Moment bounds for ions of spin 1/2 and 3/2 joined by a ligand at 90°

The cluster has six orbitals and eight electrons, with model parameters in eV:
- ion A: orbital d₁ at ε = −4; U = 6
- ligand L: orbitals x and y at ε = −6; U = 3, J = 0.6
- ion B: orbitals d₁, d₂ and d₃ at ε = −12; U = 6, J = 1
Each atom has Σ εᵢnᵢ + U Σ nᵢ↑nᵢ↓, plus Kanamori's (U − 5J/2)nᵢnⱼ − 2J Sᵢ·Sⱼ + J(c†ᵢ↑c†ᵢ↓cⱼ↓cⱼ↑ + h.c.) for each pair of its orbitals. The hopping −t Σσ (c†ᵢσ cⱼσ + h.c.) has t = 0.71 for A(d₁)–L(x), A(d₁)–L(y) and B(d₁)–L(y); t = −0.71 for B(d₁)–L(x).

E(S) is this finite model's lowest energy with total spin S, measured from −43 eV, the rounded minimum without hopping. Do high-degree operators on single atoms or bilinears between atoms give the better lower bound?

Bounds are rounded outwards (lower ones down, upper ones up). Gaps and percentages come from the printed numbers, and those marked ≤ are rounded up.

Writing n(s) for n electrons with spin s, the interacting atoms have these lowest energies at and near their fillings:
- A: 0(0) at 0; 1(1/2) at −4; 2(0) at −2
- L: 2(0) at −9.6; 2(1) at −10.8; 3(1/2) at −12; 4(0) at −12
- B: 2(0) at −19; 2(1) at −21; 3(1/2) at −24; 3(3/2) at −27; 4(0) at −23; 4(1) at −25

Without hopping, a lowest state has 1(1/2) on A, 4(0) on L and 3(3/2) on B, at −4 − 12 − 27. With it, numerical eigenvectors give E(0) ≤ 0.8338, E(1) ≤ −0.80465 and E(2) ≤ −0.81361. For certified lower bounds we minimize ⟨H⟩ over symmetric moments that make ⟨X†Y⟩ positive semidefinite for X and Y in one list for the whole cluster, in a state annihilated by Σnᵢ − 8, by the total Sᶻ − S and S⁺, and by operators that lead to an impossible sector. The list always has 1, c, c† and the bilinears within each atom.

One route adds the bilinears between atoms, which gives the D, Q and G conditions. The other makes each interacting atom's density matrix positive, and adds the spin-½ parts of its cubic operators c†cc and quintic ones c†c†ccc, with adjoints, in which just one orbital, a hopping one, appears an odd number of times. For example, with L's orbitals numbered in order, the commutator of c₁↑ with that atom's energy is −6c₁↑ + 3n₁↓c₁↑ + 1.2n₂↑c₁↑ + 1.8n₂↓c₁↑ − 0.6S⁻₂c₁↓ + 0.6c†₁↓c₂↓c₂↑. Spin dressing adds Sᶻc↑ + S⁻c↓, with an ion's spin and another atom's hopping electron.

constraints | moments for each S | seconds | E(1) ≥ | E(2) ≥ | gap/|E(1)|
atomic density matrices | 165, 165 | 0.3 | −1.009 | −0.8343 | 25%
those + cubic | 315, 315 | 1.2 | −0.8924 | −0.81362 | 11%
those + cubic + quintic | 827, 827 | 7.7 | −0.8817 | −0.81362 | 9.6%
DQG | 278, 278 | 0.6 | −0.80469 | −0.81362 | ≤0.01%
DQG + atomic density matrices | 323, 323 | 1.5 | −0.80468 | −0.81362 | ≤0.01%
both routes | 923, 923 | 12 | −0.80467 | −0.81362 | ≤0.01%
both + spin dressing | 1227, 1227 | 24 | −0.80467 | −0.81362 | ≤0.01%

For the triplet, which hopping takes down to −0.805 eV, DQG ends within 0.04 meV, while the atomic route leaves 77.05 meV. The trial states put the triplet 8.96 meV above the quintet, and the table proves at least 8.94 meV. These are some uncertified optimal moments for S = 1, each rounded on its own, where a hop is Σσ (c†c + h.c.).

mean of | first row | with cubic | DQG | last row | trial state, symmetrized
electrons in A(d₁) | 1.000 | 1.064 | 1.131 | 1.131 | 1.131
electrons in L(x) | 1.748 | 1.829 | 1.869 | 1.869 | 1.869
electrons in L(y) | 1.748 | 1.829 | 1.869 | 1.869 | 1.869
electrons in B(d₁) | 1.000 | 1.117 | 1.131 | 1.131 | 1.131
electrons in B(d₂) | 1.252 | 1.081 | 1.000 | 1.000 | 1.000
spin squared on A | 0.750 | 0.702 | 0.652 | 0.652 | 0.652
spin squared on B | 2.868 | 3.262 | 3.521 | 3.521 | 3.521
hop A(d₁)–L(x) | 0.710 | 0.591 | 0.475 | 0.475 | 0.475
hop A(d₁)–L(y) | 0.710 | 0.591 | 0.475 | 0.475 | 0.475
hop L(x)–B(d₁) | −0.710 | −0.522 | −0.475 | −0.475 | −0.475
hop L(y)–B(d₁) | 0.710 | 0.522 | 0.475 | 0.475 | 0.475
spin product of A and B | −0.818 | −0.929 | −1.038 | −1.038 | −1.038

Scaling every hopping changes the comparison as follows, leaving out S = 2 (within 1 meV throughout).

S | factor | E(S) ≤ | with cubic | gap | DQG | gap
1 | 0.25 | −0.061753 | −0.06236 | 0.98% | −0.061755 | ≤0.01%
1 | 0.5 | −0.23418 | −0.2427 | 3.6% | −0.23419 | ≤0.01%
1 | 2 | −2.37120 | −2.775 | 17% | −2.37151 | 0.013%
1 | 4 | −6.7472 | −7.299 | 8.2% | −6.7633 | 0.24%